Counting the bound states of the Gaussian-screened Coulomb potential

In the continuum in three dimensions, H = −½∇² + V(r) in atomic units, with V(r) = −e^(−0.001r²)/r. For E = 0, −0.02 and −0.07, limit the number N(ℓ) of levels below E with angular momentum ℓ, and the total Σ(2ℓ + 1)N(ℓ).

Limits and their constants are rounded outwards to the digits shown (lower ones down, upper ones up), before being turned into whole counts. The tables' limits and the percentages come from the printed numbers.

In t = ln r, N(ℓ) counts the levels of −d²/dt² − q below −λ², where λ = ℓ + ½ and q = r²(E − V)/0.5. At E = 0, q = 2r e^(−0.001r²), which peaks at r ≈ 22. As q ≤ 27.13 ≤ 5.5², only ℓ ≤ 4 can count (Hardy). Each nodal interval needs its own share of ∫q₊^p dt, where q₊ = max(q, 0) (Bargmann for p = 1, otherwise Glaser–Martin–Grosse–Thirring):
∫q₊ dt = 10√10 √π ≈ 56.050, times 1/2, gives N ≤ 28.03/λ
∫q₊² dt = 1000, times 3/16, gives N ≤ 187.5/λ³
∫q₊⁴ dt = 500000, times 945/8192, gives N ≤ 57680/λ⁷
∫√q₊ dt ≈ 17.144, times 2/π, gives N ≤ 10.92, as V is monotonic (Calogero–Cohn)
Solvable wells in t, with y ∝ r^b, give both limits. Morse's c + A(2y − y²) has ⌈(√A − √(λ² − c))/|b| − ½⌉ levels. Pöschl and Teller's c + Ay/(1 + y)² has ⌈(√(A + b²/4) − 2√(λ² − c))/b − ½⌉ levels. A negative count means none. Interval arithmetic proves:
(a) Aimed at ℓ = 3, y = (r/22)^(2/3) allows q ≥ −19.39 + 45(2y − y²), so N ≥ ⌈9.562 − 3√(λ² + 19.39)/2⌉.
(b) Aimed at ℓ = 0, y = r/24 allows q ≥ −0.05 + 25(2y − y²), so N ≥ ⌈4.500 − √(λ² + 0.05)⌉.
(c) Aimed at ℓ = 3, y = (r/20)^(5/2) allows q ≤ 8.06 + 84y/(1 + y)², so N ≤ ⌈3.200 − 4√(λ² − 8.06)/5⌉ for λ² > 8.06.
(d) Aimed at ℓ = 0, y = (r/14)^(3/2) allows q ≤ 0.21 + 132y/(1 + y)², so N ≤ ⌈7.176 − 4√(λ² − 0.21)/3⌉.
The table has the three integral limits that depend on λ, which are to be rounded down, and the lettered ones, which are to be rounded up. Then come the range that all the limits prove, Calogero and Cohn's included, and the true N from a validated node count.
ℓ | p=1 | p=2 | p=4 | (a) | (b) | (c) | (d) | proved | N
0 | 56.1 | 1500 | 7390000 | 2.91 | 3.95 | none | 6.91 | 4–7 | 5
1 | 18.7 | 55.6 | 3380 | 2.58 | 2.98 | none | 5.28 | 3–6 | 4
2 | 11.3 | 12.0 | 94.6 | 1.96 | 1.99 | none | 3.90 | 2–4 | 3
3 | 8.01 | 4.38 | 8.97 | 1.12 | 0.99 | 1.57 | 2.55 | 2 | 2
4 | 6.23 | 2.06 | 1.55 | 0.11 | −0.01 | 0.41 | 1.21 | 1 | 1
The total, 55, is bracketed by 4 + 9 + 10 + 14 + 9 = 46 and 7 + 18 + 20 + 14 + 9 = 68. For ℓ ≤ 4, Bargmann alone allows 275, and all the integrals 127. Numerically, as λ rises from ½, N drops at λ ≈ 0.948, 1.858, 2.792, 3.749 and 4.727. These have Σλ ≈ 14.074 and Σλ³ ≈ 187.35, which are 50% and 99.9% of their Lieb–Thirring limits, 28.03 and 187.5.

At E = −0.02, q = 2r e^(−0.001r²) − 0.04r², which peaks at r ≈ 13 and vanishes at 25.8. As q ≤ 15.22 ≤ 4.5², only ℓ ≤ 3 can count. The integrals are about 28.804, 289.19, 45604 and 11.756, so N ≤ 14.41/λ, 54.23/λ³, 5261/λ⁷ and 7.49.
(a) Aimed at ℓ = 2, y = r/13 allows q ≥ −1.23 + 16(2y − y²), so N ≥ ⌈3.500 − √(λ² + 1.23)⌉.
(b) Aimed at ℓ = 0, y = r/12 allows q ≥ −0.15 + 13(2y − y²), so N ≥ ⌈3.105 − √(λ² + 0.15)⌉.
(c) Aimed at ℓ = 2, y = (r/11)^(5/2) allows q ≤ 3.59 + 56y/(1 + y)², so N ≤ ⌈2.535 − 4√(λ² − 3.59)/5⌉ for λ² > 3.59.
(d) Aimed at ℓ = 0, y = r/25 allows q ≤ 25(2y − y²), so N ≤ ⌈4.500 − λ⌉.
ℓ | p=1 | p=2 | p=4 | (a) | (b) | (c) | (d) | proved | N
0 | 28.9 | 434 | 674000 | 2.28 | 2.47 | none | 4.00 | 3–4 | 3
1 | 9.61 | 16.1 | 308 | 1.63 | 1.55 | none | 3.00 | 2–3 | 2
2 | 5.77 | 3.48 | 8.62 | 0.76 | 0.57 | 1.24 | 2.00 | 1–2 | 1
3 | 4.12 | 1.27 | 0.82 | −0.18 | −0.42 | 0.19 | 1.00 | 0 | 0
The total, 14, is bracketed by 3 + 6 + 5 = 14 and 4 + 9 + 10 = 23.

At E = −0.07, q = 2r e^(−0.001r²) − 0.14r², which peaks at r ≈ 6.3 and vanishes at 12.3. As q ≤ 6.56 ≤ 3.5², only ℓ ≤ 2 can count. The integrals are about 12.823, 55.776, 1637.6 and 7.9120, so N ≤ 6.412/λ, 10.46/λ³, 189.0/λ⁷ and 5.04.
(a) Aimed at ℓ = 0, y = r/5.8 allows q ≥ −0.12 + 6.2(2y − y²), so N ≥ ⌈1.989 − √(λ² + 0.12)⌉.
(b) Aimed at ℓ = 2, y = r/6.3 allows q ≤ 1.06 + 5.5(2y − y²), so N ≤ ⌈1.846 − √(λ² − 1.06)⌉ for λ² > 1.06.
(c) Aimed at ℓ = 0, y = r/7.4 allows q ≤ 7.4(2y − y²), so N ≤ ⌈2.221 − λ⌉.
ℓ | p=1 | p=2 | p=4 | (a) | (b) | (c) | proved | N
0 | 12.9 | 83.7 | 24200 | 1.38 | none | 1.73 | 2 | 2
1 | 4.28 | 3.10 | 11.1 | 0.44 | 0.76 | 0.73 | 1 | 1
2 | 2.57 | 0.67 | 0.31 | −0.54 | −0.43 | −0.27 | 0 | 0
The total is exactly 2 + 3 = 5.